A ladder of bounds on the lowest ¹A₁, ³B₂ and ¹B₂ levels of Be₃¹⁰⁺ (isosceles triangle with apex angle 90°, R = 0.4 bohr)

Two electrons move in the continuum around fixed nuclei: Be(1) and Be(3) are each a distance R from Be(2), at an angle of 90°, where R = 0.4. In atomic units Ĥ = h₁ + h₂ + 1/r₁₂, with h = −∇²/2 − 4/r_Be(1) − 4/r_Be(2) − 4/r_Be(3). Energies omit the nuclear repulsion, 2·16/0.4 + 16/0.5657 ≈ 108.284. The point group is C2v, with Be(1) at (0, 0.28, −0.09), Be(2) at (0, 0, 0.19) and Be(3) at (0, −0.28, −0.09). In each of the sectors ¹A₁ (totally symmetric), ³B₂ (transforming like y) and ¹B₂, the levels are E₀ ≤ E₁ ≤ …, with each multiplet counted once. Enclose E₀.

Bounds are rounded outwards (lower ones and ρ down, upper ones up). Percentage gaps come from the printed numbers.

The simplest bound unites the centres. With the hydrogen-like g_A = −∇²/2 − 12/r_A, h = (1/3)g_Be(1) + (1/3)g_Be(2) + (1/3)g_Be(3), so dropping the repulsion and filling each g's shells gives at least −144 for singlets (1s²) and −90 for triplets (1s 2s). The states of h below −3.34 are counted by the eigenvalues above 1 of its Birman–Schwinger kernel. Expanding that in 1950 Sturmians, with a bound on the rest, shows that eigenvalue number 31 is at most 0.96, so there are only 30: 13×a₁ + 7×b₂ + 7×b₁ + 3×a₂. Gaussian orbitals |i⟩ approximate those, and 5×a₁ + 2×b₂ + a₂ + 2×b₁ more allow for correlation. Bounds on their residuals prove h ≥ Σ eᵢ|i⟩⟨i| − 3.34(1 − P), where P projects on all 40. These are the main ones used below, with their radius about the centre of charge, their mean inverse distance from each kind of centre (which shows where they sit) and their e:

orbital | √⟨r²⟩ | ⟨1/r_Be(1)⟩ | ⟨1/r_Be(2)⟩ | e
1a₁ | 0.336 | 3.15 | 4.09 | −29.475
1b₂ | 0.473 | 3.33 | 2.29 | −19.449
2a₁ | 0.513 | 2.32 | 3.14 | −16.414
3a₁ | 0.86 | 1.46 | 1.72 | −11.102
2b₂ | 0.93 | 1.43 | 1.42 | −8.482
3b₂ | 1.1 | 1.28 | 1.13 | −7.892

¹A₁ has 18·19/2 (a₁⊗a₁) + 9·10/2 (b₂⊗b₂) + 9·10/2 (b₁⊗b₁) + 4·5/2 (a₂⊗a₂) = 271 configurations. ³B₂ has 18·9 (a₁⊗b₂) + 9·4 (b₁⊗a₂) = 198 configurations. ¹B₂ has 18·9 (a₁⊗b₂) + 9·4 (b₁⊗a₂) = 198 configurations. Without repulsion a configuration has its bare energy, the sum of its e. A state with an electron outside P is only known to lie above −29.475 − 3.34 = −32.815, a ceiling on every bound from these orbitals. Bazley's projection restores part of the repulsion: by Cauchy–Schwarz, 1/r₁₂ is at least the operator that is (Q r₁₂ Q)⁻¹ on a set Q of configurations and 0 elsewhere, so that replacement lowers every level.

Alone in Q, a configuration is lifted by 1/⟨r₁₂⟩, which is less than its true ⟨1/r₁₂⟩, while the others stay at their bare energies. The lowest few are:

sector | configuration | bare | ⟨r₁₂⟩ | bare + 1/⟨r₁₂⟩ | ⟨1/r₁₂⟩
¹A₁ | (1a₁)² | −29.475 − 29.475 = −58.950 | 0.4321 | −56.64 | 3.01
¹A₁ | 1a₁ 2a₁ | −29.475 − 16.414 = −45.889 | 0.4983 | −43.88 | 2.73
¹A₁ | 1a₁ 3a₁ | −29.475 − 11.102 = −40.577 | 0.8413 | −39.39 | 1.66
¹A₁ | (1b₂)² | −19.449 − 19.449 = −38.898 | 0.5977 | −37.22 | 2.37
³B₂ | 1a₁ 1b₂ | −29.475 − 19.449 = −48.924 | 0.6216 | −47.32 | 1.84
³B₂ | 1a₁ 2b₂ | −29.475 − 8.482 = −37.957 | 0.9119 | −36.86 | 1.31
³B₂ | 1a₁ 3b₂ | −29.475 − 7.892 = −37.367 | 1.103 | −36.46 | 1.09
³B₂ | 1b₂ 2a₁ | −19.449 − 16.414 = −35.863 | 0.6735 | −34.38 | 1.73
¹B₂ | 1a₁ 1b₂ | −29.475 − 19.449 = −48.924 | 0.4485 | −46.69 | 2.96
¹B₂ | 1a₁ 2b₂ | −29.475 − 8.482 = −37.957 | 0.9057 | −36.85 | 1.41
¹B₂ | 1a₁ 3b₂ | −29.475 − 7.892 = −37.367 | 1.096 | −36.45 | 1.21
¹B₂ | 1b₂ 2a₁ | −19.449 − 16.414 = −35.863 | 0.6161 | −34.24 | 2.16

With Q made of all configurations of the lowest orbitals (35 s in all), each sector's first two levels are bounded as follows:

orbitals | size of Q in ¹A₁ | E₀ ≥ | E₁ ≥ | size of Q in ³B₂ | E₀ ≥ | E₁ ≥ | size of Q in ¹B₂ | E₀ ≥ | E₁ ≥
1 | 1 | −56.636 | −45.889 | 0 | −48.924 | −37.957 | 0 | −48.924 | −37.957
2 | 2 | −56.573 | −45.889 | 1 | −47.316 | −37.957 | 1 | −46.695 | −37.957
3 | 4 | −56.527 | −43.851 | 2 | −47.312 | −37.957 | 2 | −46.676 | −37.957
4 | 5 | −56.514 | −43.851 | 2 | −47.312 | −37.957 | 2 | −46.676 | −37.957
6 | 12 | −56.449 | −43.826 | 4 | −47.268 | −37.957 | 4 | −46.647 | −37.957
9 | 18 | −56.438 | −43.810 | 13 | −47.242 | −36.852 | 13 | −46.566 | −36.832
13 | 34 | −56.424 | −43.734 | 21 | −47.241 | −36.851 | 21 | −46.565 | −36.832
30 | 153 | −56.391 | −43.698 | 112 | −47.220 | −36.806 | 112 | −46.529 | −36.784
35 | 202 | −56.359 | −43.578 | 152 | −47.200 | −36.761 | 152 | −46.445 | −36.733
40 | 271 | −56.197 | −43.461 | 198 | −47.131 | −36.740 | 198 | −46.282 | −36.708

For a normalized ψ of K symmetrized correlated Gaussians, λ = ⟨Ĥ⟩ is an upper bound and r = (Ĥ − λ)ψ is the residual. If λ < ρ ≤ E₁, then (Ĥ − E₀)(Ĥ − ρ) ≥ 0, which gives Temple's E₀ ≥ λ − ‖r‖²/(ρ − λ). Even with half its kinetic energy, h is certified to stay above −39. So with T the electrons' kinetic energy and any s > 0, Ĥ + c ≥ (T + s)/2 for c = 78 + s/2. Dividing the product by Ĥ + c discounts the residual's short wavelengths, and gives the weighted bound E₀ ≥ λ − μ(ρ + c)/(ρ − λ) for a certified μ ≥ 2⟨r|(T + s)⁻¹|r⟩. Both norms are rounded up far enough to cover the rounding of λ.

¹A₁ has ρ = −43.47, s = 10 and c = 83:

K | λ | ‖r‖² | μ | Temple's bound | weighted bound | seconds
4 | −55.718 | 188 | 0.657 | −71.1 | −57.839 | 0.3
8 | −55.895 | 111 | 0.214 | −64.83 | −56.576 | 0.6
16 | −55.976 | 63.0 | 0.0471 | −61.02 | −56.125 | 1.2
32 | −55.9913 | 25.2 | 0.00691 | −58.01 | −56.0132 | 2.9
64 | −55.99362 | 10.2 | 0.000748 | −56.809 | −55.99599 | 7.8
128 | −55.993865 | 5.20 | 7.27×10⁻⁵ | −56.410 | −55.994095 | 24
256 | −55.9938873 | 2.16 | 9.63×10⁻⁶ | −56.167 | −55.9939177 | 84

In the last row ρ − λ = 12.5238873, so the weighted bound subtracts 9.63×10⁻⁶·39.53/12.5238873 ≤ 0.0000304.

³B₂ has ρ = −36.74, s = 20 and c = 88:

K | λ | ‖r‖² | μ | Temple's bound | weighted bound | seconds
4 | −46.734 | 174 | 0.629 | −64.2 | −49.961 | 0.3
8 | −46.959 | 130 | 0.215 | −59.7 | −48.038 | 0.6
16 | −47.041 | 68.3 | 0.0489 | −53.68 | −47.285 | 1.3
32 | −47.0585 | 32.9 | 0.00696 | −50.25 | −47.0931 | 2.7
64 | −47.06099 | 11.1 | 0.000816 | −48.14 | −47.06505 | 7.4
128 | −47.061282 | 5.21 | 8.51×10⁻⁵ | −47.567 | −47.061705 | 23
256 | −47.0613101 | 1.82 | 1.06×10⁻⁵ | −47.238 | −47.0613628 | 87

In the last row ρ − λ = 10.3213101, so the weighted bound subtracts 1.06×10⁻⁵·51.26/10.3213101 ≤ 0.0000527.

¹B₂ has ρ = −36.71, s = 20 and c = 88:

K | λ | ‖r‖² | μ | Temple's bound | weighted bound | seconds
4 | −45.674 | 175 | 0.689 | −65.2 | −49.617 | 0.3
8 | −45.930 | 125 | 0.230 | −59.5 | −47.210 | 0.6
16 | −46.016 | 73.6 | 0.0572 | −53.93 | −46.332 | 1.2
32 | −46.0372 | 34.5 | 0.00899 | −49.74 | −46.0867 | 2.6
64 | −46.04052 | 13.5 | 0.00112 | −47.49 | −46.04668 | 7.6
128 | −46.040906 | 5.95 | 0.000121 | −46.679 | −46.041572 | 24
256 | −46.0409467 | 2.41 | 1.77×10⁻⁵ | −46.300 | −46.0410440 | 84

In the last row ρ − λ = 9.3309467, so the weighted bound subtracts 1.77×10⁻⁵·51.29/9.3309467 ≤ 0.0000973.

Here are the lower bounds together. In brackets is each one's gap to the best upper bound, relative to the ionization energy (the ion's ground energy, from a separate trial function, less this level's upper bound: −29.455 + 55.993 = 26.538 for ¹A₁, −29.455 + 47.061 = 17.606 for ³B₂, −29.455 + 46.040 = 16.585 for ¹B₂).

method | ¹A₁ | ³B₂ | ¹B₂
united centres | −144 (332%) | −90 (244%) | −144 (591%)
bare | −58.950 (11%) | −48.924 (11%) | −48.924 (17%)
Bazley, one configuration | −56.636 (2.4%) | −47.316 (1.4%) | −46.695 (3.9%)
Bazley, 40 orbitals | −56.197 (0.77%) | −47.131 (0.40%) | −46.282 (1.5%)
Temple | −56.167 (0.65%) | −47.238 (1.0%) | −46.300 (1.6%)
weighted | −55.9939177 (0.00011%) | −47.0613628 (0.00030%) | −46.0410440 (0.00059%)
E₀ ∈ | [−55.9939177, −55.9938873] | [−47.0613628, −47.0613101] | [−46.0410440, −46.0409467]

³B₂ − ¹A₁ is in [8.9325245, 8.9326076], and the first row whose bound on ³B₂ proves that order is "bare". ¹B₂ − ¹A₁ is in [9.9528433, 9.9529710], and the first row whose bound on ¹B₂ proves that order is "bare". Adding at least 108.284 for the centres puts ¹A₁ above 52.290, at least 68.290 above separated ground-state Be³⁺ + Be³⁺ + Be⁴⁺ (−8 − 8 = −16). Adding at least 108.284 for the centres puts ³B₂ above 61.222, at least 77.222 above separated ground-state Be³⁺ + Be³⁺ + Be⁴⁺. The lowest triplet is ³B₂, as the same methods give ³A₁ ≥ −44.097, ³B₁ ≥ −41.402 and ³A₂ ≥ −36.233. The last trial functions have these means, which are not bounds (Σ runs over the electrons, and equivalent centres are averaged):

state | kinetic energy | r₁₂ | 1/r₁₂ | Σ1/r_Be(1) | Σ1/r_Be(2)
¹A₁ | 22.947 | 0.455 | 2.825 | 6.251 | 7.939
³B₂ | 27.572 | 0.637 | 1.797 | 6.419 | 6.269
¹B₂ | 26.774 | 0.482 | 2.726 | 6.259 | 6.367